Slicing a valley into transverse oscillators

A particle in two dimensions has H = −∇² + V with V = (2x² + 2)²(y − x/4)² (ħ²/2m = 1). E₀ is its lowest energy. Bound E₀ from below by solving for y at fixed x, and from above by a trial state.

Bounds are rounded outwards (lower ones down, upper ones up). Gaps and percentages come from the rounded numbers as printed.

At fixed x the y oscillator has energy at least 2x² + 2. So E₀ is at least the lowest level of a particle on the line, for which now V = 2x² + 2. That confines, though the valley's floor is flat. Its ground state is even, so work on x > 0. For real W(x), integrating ‖ψ′ + Wψ‖² by parts gives H = A†A + U, with A = d/dx + W and U = V + W′ − W² (W(0) = 0 leaves no boundary term). As A†A ≥ 0, E₀ ≥ inf U, and a number lies under U if the difference can be written with no negative term.

With W = ax, U = (2 − a²)x² + a + 2, and inf U is largest near a = 1.41. For W = 7x/5,
  W′ = 7/5 and W² = 49x²/25
  U = x²/25 + 17/5
  U − 17/5 = x²/25 ≥ 0
so E₀ ≥ 17/5 = 3.4.

Upper bound, in the plane. Under ψ², let x and y − κx/4 be independent Gaussians with variances α and β, and means 0. The Gaussian has ⟨H⟩ = 1/(4α) + 1/(4β) + κ²/(64β) + β(12α² + 8α + 4) + (1 − κ)²(15α³/4 + 3α²/2 + α/4), and α = 3/10, β = 1/5 and κ = 4/5 give E₀ ≤ 5/6 + 5/4 + 1/20 + 187/125 + 249/20000 < 3.642.

So 3.400 ≤ E₀ ≤ 3.642, a gap of 6.9% of the zero-point energy. Numerically (uncertified) E₀ ≈ 3.5233. On the same scale the lower bound misses it by 3.5%, and the upper by 3.4%. The problem on the line has its level near 3.4142, so slicing causes 88% of the best lower bound's miss.